Ising model on the pyrochlore lattice, with J₁, J₂ and Y

The infinite pyrochlore lattice has sites (0,0,0), (1,1,0), (1,0,1), (0,1,1), repeated with periods (2,2,0), (2,0,2) and (0,2,2), with metric R² = x² + y² + z². Each site has a spin σ = ±1, and H = Σ J σᵢσⱼ + Σ Y σᵢσⱼσₖσₗ, counting each pair once, with couplings labelled by symmetry class. Y acts on every image of the 4-site cluster (0,0,0), (1,1,0), (2,2,0), (1,0,1) (12 per site).

class | R² | example | pairs per site
1 | 2 | (0,0,0) to (1,1,0) | 3
2 | 6 | (0,0,0) to (2,−1,1) | 6

Bound the ground-state energy per site, E₀, for (J₁, J₂, Y) = (4, −1, 1), (2, 2, −1), (−4, 1, 1), (4, −1, −1) and (−6, 5, −3).

With spatial averages C = ⟨σᵢσⱼ⟩ and U = ⟨σᵢσⱼσₖσₗ⟩, the energy per site is E = 3J₁C₁ + 6J₂C₂ + 12YU. An inequality that holds in every state of a small cluster can be averaged over all the cluster's symmetry images. That makes it a linear constraint on these moments in any configuration, periodic or not. Below, a, b, c, … are the values on a cluster's sites, in order, and brackets give the classes of their pairs. Each step adds a constraint that the last optimum violates, and minimizes E again. The steps were picked from a wider search, with the final certificate known.

For (4, −1, 1), E = 12C₁ − 6C₂ + 12U. Term by term, E ≥ −30 at the moments (C₁, C₂, U) = (−1, 1, −1).
On the equilateral triangle a (0,0,0), b (1,1,0), c (1,0,1) [all pairs in class 1], ⟨(a+b+c)²⟩ = 3 + 6C₁ ≥ 1, as the sum is odd, so L₁ = 1 + 3C₁ ≥ 0. It was −2 at the last optimum; now linear programming gives E ≥ −22 at (−1/3, 1, −1).
On the triangle a (0,0,0), b (1,1,0), c (2,−1,1) [ab in class 1; ac, bc in 2], (a+b−c)² ≥ 1 gives L₂ = 1 + C₁ − 2C₂ ≥ 0. It was −4/3; now E ≥ −18 at (−1/3, 1/3, −1).
On a (0,0,0), b (1,1,0), c (2,2,0), d (1,0,1), add these lines, whose means follow the arrows:
  ad + bc → 2C₁
  abcd → U
Over 2⁴ states the least sum is −1, so L₃ = 1 + 2C₁ + U ≥ 0. It was −2/3; now E ≥ −15 at (0, 1/2, −1).
On the sites of L₃, add:
  −ab → −C₁
  −cd → −C₂
  abcd → U
Over 2⁴ states the least sum is −1, so L₄ = 1 − C₁ − C₂ + U ≥ 0. It was −1/2; now E ≥ −90/7 at (−1/7, 3/7, −5/7).
On a (2,1,−1), b (0,0,0), c (1,1,0), d (2,2,0), e (0,1,1), add:
  ad + be → 2C₁
  abcd + abce + acde + bcde → 4U
Over 2⁵ states the least sum is −2, so L₅ = 1 + C₁ + 2U ≥ 0. It was −4/7; now E ≥ −10 at (−1/3, 1/3, −1/3).
On a (0,0,0), b (1,1,0), c (2,2,0), d (1,0,1), e (0,1,1), add:
  2de + ad + ae + bd + be → 6C₁
  −(cd + ce) → −2C₂
  abcd + abce → 2U
Over 2⁵ states the least sum is −2, so L₆ = 1 + 3C₁ − C₂ + U ≥ 0. It was −2/3; now E ≥ −9 at (0, 1/2, −1/2).
The certificate is E + 9 = (9/4)L₄ + 3L₅ + (15/4)L₆, in which no term is negative. From above, a search of periodic cells suggests σ = −1 only at (0,0,0), (2,3,1), (3,1,2), (1,2,3), with periods (4,0,0), (0,4,0), (0,0,4) (16-site cell). Per cell 24 of 48 and 24 of 96 pairs are antiparallel, which matches the optimum, so E₀ = −9.
Relative to the ordering energy (a uniformly random configuration’s energy minus this one’s), 9, the gap went 233%, 144%, 100%, 67%, 43%, 11%, 0, and dropping one constraint reopens it to 33% (L₅) or 11% (L₆). Dropping just L₄ costs nothing. For general couplings the multipliers are (6Y − 3J₁ − 15J₂)/4 on L₄, 3J₂ + 6Y on L₅ and (3J₁ − 9J₂ − 6Y)/4 on L₆. Varying J₂ alone, the proof holds for −2 ≤ J₂ ≤ −2/5. Above −2/5 the structure is beaten by σ = −1 only where z ≡ 1 mod 2 (4-site cell), with moments (−1/3, −1/3, −1/3).

For (2, 2, −1), E = 6C₁ + 12C₂ − 12U. With L₁ to L₆, E ≥ −26 at (−1/3, −1, 1).
On (2,2,0), (1,0,1), (3,1,2) [all pairs in class 2], (a+b+c)² ≥ 1 gives L₇ = 1 + 3C₂ ≥ 0. It was −2; now E ≥ −18 at (−1/3, −1/3, 1).
On the sites of L₅, add:
  ab + de → 2C₂
  −(abcd + abce + acde + bcde) → −4U
Over 2⁵ states the least sum is −2, so L₈ = 1 + C₂ − 2U ≥ 0. It was −4/3; now E ≥ −10 at (−1/3, −1/3, 1/3).
On a (2,1,−1), b (0,0,0), c (1,1,0), d (2,2,0), e (1,0,1), add:
  ac + ad + be + ce → 4C₁
  2ae + ab + de → 4C₂
  −(abcd + bcde) → −2U
Over 2⁵ states the least sum is −2, so L₉ = 1 + 2C₁ + 2C₂ − U ≥ 0. It was −2/3; now E ≥ −8 at (0, −1/3, 1/3).
The certificate is E + 8 = (1/2)L₇ + (9/2)L₈ + 3L₉. Take σ = −1 only at (1,1,0), (1,0,1), (0,1,1), (1,2,3), with periods (2,0,2), (2,0,−2), (0,4,0) (8-site cell). Per cell 12 of 24 and 32 of 48 pairs are antiparallel, which matches the optimum, so E₀ = −8.
Relative to the ordering energy, 8, the gap went 225%, 125%, 25%, 0, and dropping one constraint reopens it to 13% (L₇), 75% (L₈) or 25% (L₉). The simpler choice of σ = −1 only where z ≡ 1 mod 2 (4-site cell) has moments (−1/3, −1/3, −1/3), so the certificate's nonzero term is L₈ = 4/3, and it lies (9/2)·(4/3) = 6 above the lower bound.

For (−4, 1, 1), E = −12C₁ + 6C₂ + 12U. With L₁ to L₉, E ≥ −18 at (1, −1/3, −1/3).
On (−1,−1,0), (0,0,0), (1,0,1) [ab, bc in 1; ac in 2], (a−b+c)² ≥ 1 gives L₁₀ = 1 − 2C₁ + C₂ ≥ 0. It was −4/3; now E ≥ −102/7 at (3/7, −1/7, −5/7).
On the sites of L₃, add:
  −(ad + bc) → −2C₁
  abcd → U
Over 2⁴ states the least sum is −1, so L₁₁ = 1 − 2C₁ + U ≥ 0. It was −4/7; now E ≥ −58/5 at (1/5, −1/3, −3/5).
On the sites of L₅, add:
  ab + de → 2C₂
  abcd + abce + acde + bcde → 4U
Over 2⁵ states the least sum is −2, so L₁₂ = 1 + C₂ + 2U ≥ 0. It was −8/15; now E ≥ −10 at (1/3, −1/3, −1/3).
The certificate is E + 10 = L₇ + 6L₁₁ + 3L₁₂. Take σ = −1 only where y ≡ 0, 3 mod 4 (8-site cell). Per cell 8 of 24 and 32 of 48 pairs are antiparallel, which matches the optimum, so E₀ = −10.
Relative to the ordering energy, 10, the gap went 80%, 46%, 16%, 0, and dropping one constraint reopens it to 20% (L₁₁) or 16% (L₁₂). Dropping just L₇ costs nothing. As U = −1/3 − (1/6)L₇ + (1/2)L₁₂, any configuration within ε of E₀ has −1/3 − (1/6)ε ≤ U ≤ −1/3 + (1/6)ε.

For (4, −1, −1), E = 12C₁ − 6C₂ − 12U. With L₁ to L₁₂, E ≥ −14 at (−1/3, 1/3, 2/3).
On the sites of L₃, add:
  ab → C₁
  −cd → −C₂
  −abcd → −U
Over 2⁴ states the least sum is −1, so L₁₃ = 1 + C₁ − C₂ − U ≥ 0. It was −1/3; now E ≥ −34/3 at (−1/3, 1/9, 5/9).
On the sites of L₅, add:
  ad + be → 2C₁
  −(abcd + abce + acde + bcde) → −4U
Over 2⁵ states the least sum is −2, so L₁₄ = 1 + C₁ − 2U ≥ 0. It was −4/9; now E ≥ −10 at (−1/3, 1/3, 1/3).
The certificate is E + 10 = L₁ + 3L₂ + 6L₁₄. Take σ = −1 only where 2x + y ≡ 0, 3 mod 4 (8-site cell). Per cell 16 of 24 and 16 of 48 pairs are antiparallel, which matches the optimum, so E₀ = −10.
Relative to the ordering energy, 10, the gap went 40%, 13%, 0, and dropping one constraint reopens it to 13% (L₁₄). Dropping just L₁ or L₂ costs nothing. For general couplings the multipliers are J₁ + J₂ + 2Y on L₁, −3J₂ on L₂ and −6Y on L₁₄. Varying Y alone, the proof holds for −3/2 ≤ Y ≤ 0. Below −3/2 the structure is beaten by σ = +1 everywhere, with moments (1, 1, 1).

For (−6, 5, −3), E = −18C₁ + 30C₂ − 36U. With L₁ to L₁₄, E ≥ −28 at (1/3, −1/3, 1/3).
On a (3,0,−1), b (2,1,−1), c (0,0,0), d (1,1,0), e (2,2,0), f (2,−1,1), g (1,0,1), add:
  −(bd + be + cg + dg) − 2(ab + fg) → −8C₁
  2(ad + ae + af + cf + df) + bc + eg → 12C₂
  −(bcde + cdeg) → −2U
Over 2⁷ states the least sum is −6, so L₁₅ = 3 − 4C₁ + 6C₂ − U ≥ 0. It was −2/3; now E ≥ −192/7 at (3/7, −1/7, 3/7).
On a cluster of 10 sites, optimized weights (not listed), checked on all 2¹⁰ states, give L₁₆ = 12 − 15C₁ + 20C₂ − 9U ≥ 0. It was −8/7; now E ≥ −27 at (1/2, 0, 1/2).
The certificate is E + 27 = (261/16)L₈ + (99/16)L₁₀ + (3/8)L₁₆. Take σ = +1 only where x + y − z ≡ 0 mod 8 (8-site cell). Per cell 6 of 24 and 24 of 48 pairs are antiparallel, which matches the optimum, so E₀ = −27.
Relative to the ordering energy, 27, the gap went 3.7%, 1.6%, 0, and dropping one constraint reopens it to 24% (L₈), 7.8% (L₁₀) or 1.6% (L₁₆). The simpler choice of σ = +1 everywhere has moments (1, 1, 1), so the certificate's nonzero term is L₁₆ = 8, and it lies (3/8)·8 = 3 above the lower bound.

The searches whose results were kept took 3 s.